Zero-point isotope shift between ²⁸Si¹⁹F⁺ and ²⁹Si¹⁹F⁺

The ¹Σ⁺ state of ²⁸Si¹⁹F⁺, not rotating, is modelled in cm⁻¹ on the whole line by

H = −4.82719 d²/dx² + V, V = 56600y² − 3000y³ + 5000y⁴ − 1000y⁵, y = 1 − e⁻ˣ < 1.

Here x = 1.8(r − 1.538) for a bond length r in Å, and the reduced mass 11.3148 u gives the kinetic coefficient K = 4.82719. V was fitted to CCSD(T)/def2-TZVPP energies from 1.35 to 1.85 Å (rms error 7 cm⁻¹ about its unrounded minimum) and made to keep a single well outside that range; the rounded numbers define H.

For ²⁹Si¹⁹F⁺ (reduced mass 11.4749 u) V is the same and K = 4.75984. With E(K) the lowest eigenvalue, bound Δ = E(4.82719) − E(4.75984), and the rms spread of r in ²⁸Si¹⁹F⁺. All claims are about this model, not about experiment.

Bounds, including derived ones and any figure marked "at least", are rounded outwards (lower ones down, upper ones up). Percentages of Δ come from the printed bounds, and ⟨V⟩ is the printed upper bound less the kinetic energy.

Sturm's theorem gives V ≥ 56118y², a Morse curve, so at each K used below

E(K) ≥ √(56118K) − K/4.

This is 519.26 for ²⁸Si¹⁹F⁺ and 515.63 for ²⁹Si¹⁹F⁺. The state exp(−px − be⁻ˣ) has kinetic energy Kp/2. For ²⁸Si¹⁹F⁺, p = 107.86 and b = 108.4 give 260.33036 and ⟨V⟩ ≈ 261.41350, so E ≤ 521.74386, with energy variance 6.534. For ²⁹Si¹⁹F⁺, p = 108.66 and b = 109.2 give 258.60211 and ⟨V⟩ ≈ 259.49589, so E ≤ 518.09800, with energy variance 6.265. From V ≥ 56000y², the next levels are at least 1548 and 1538. Temple's inequality subtracts 6.534/1026.3 and 6.265/1019.9, leaving the lower bounds 521.73748 and 518.09184.

Subtracting gives 1.1 ≤ Δ ≤ 6.2 with the Morse bound. But H is linear in K, so E(K) is concave, and the slope Δ/0.06735 lies between those of chords reaching a distance h further out on either side, to fictitious masses. Errors in E are then multiplied by 0.06735/h, while curvature costs more as h grows. With h = 0.7, the Morse formula gives E(5.52719) ≥ 555.55 and E(4.05984) ≥ 476.3, so

(555.55 − 521.74386)/0.7 ≤ Δ/0.06735 ≤ (518.098 − 476.3)/0.7, or 3.25 ≤ Δ ≤ 4.03.

The table repeats this with three grades of bound on E, each also calculated at the fictitious masses. The last multiplies the trial state by a sextic in y (5 ms per mass), which gives [521.741921, 521.741922] and [518.096102, 518.096103] for the two real ones.

Δ from | Morse | Temple | Temple, 7 functions
subtraction | [1.1, 6.2] | [3.639, 3.653] | [3.645818, 3.645820]
h = 2 | [3.2, 4.3] | [3.31, 4.16] | [3.31, 4.16]
h = 0.7 | [3.25, 4.03] | [3.50, 3.81] | [3.50, 3.81]
h = 0.2 | [2.7, 4.6] | [3.59, 3.71] | [3.59, 3.70]
h = 0.05 | [0.2, 7.0] | [3.615, 3.677] | [3.623, 3.669]
h = 0.01 | [−14, 21] | [3.58, 3.71] | [3.631, 3.661]

With the Morse bound, chords at h = 0.7 narrow the width from 140% of Δ to 21%. With Temple's, subtraction (0.38% of Δ) beats the best chords (1.7%, at h = 0.05). With 7 functions, subtraction (5.5×10⁻⁵% of Δ) beats the best chords (0.82%, at h = 0.01). The table's best ends give 3.645818 ≤ Δ ≤ 3.645820 cm⁻¹. The harmonic rule √56600·(√4.82719 − √4.75984) = 3.65924 is too high by at least 0.013; less the Morse term 0.06735/4 it is 3.64240, too low by at least 0.0034.

The slope dE/dK is ⟨−d²/dx²⟩. Chords to K = 4.82719 ± 0.005, with 11 functions, put it between 53.928 and 53.957, so Heisenberg's inequality gives Var x ≥ 1/(4·53.957). In the other direction, the sum rule Σₙ(Eₙ − E₀)|x₀ₙ|² = 4.82719 gives Var x ≤ 4.82719/(E₁ − E₀). From V ≥ 56200(y − 0.0003)² − 1, E₂ ≥ 2572, and Lehmann's method with 10 functions proves E₁ − E₀ ≥ 1036.2. Dividing by the scale 1.8 Å⁻¹, the rms spread of r in ²⁸Si¹⁹F⁺ lies in [3.781, 3.792] pm. A grid solution has 3.787 pm, with 0.52% of the sum rule beyond n = 1 (both uncertified). The harmonic value 3.77513 pm is too low by at least 0.0058 pm.

Gaps and ratios use the printed bounds unless stated. Intermediate decimals and uncertified values are each rounded from full precision, but the Morse term is subtracted from the harmonic rule as printed.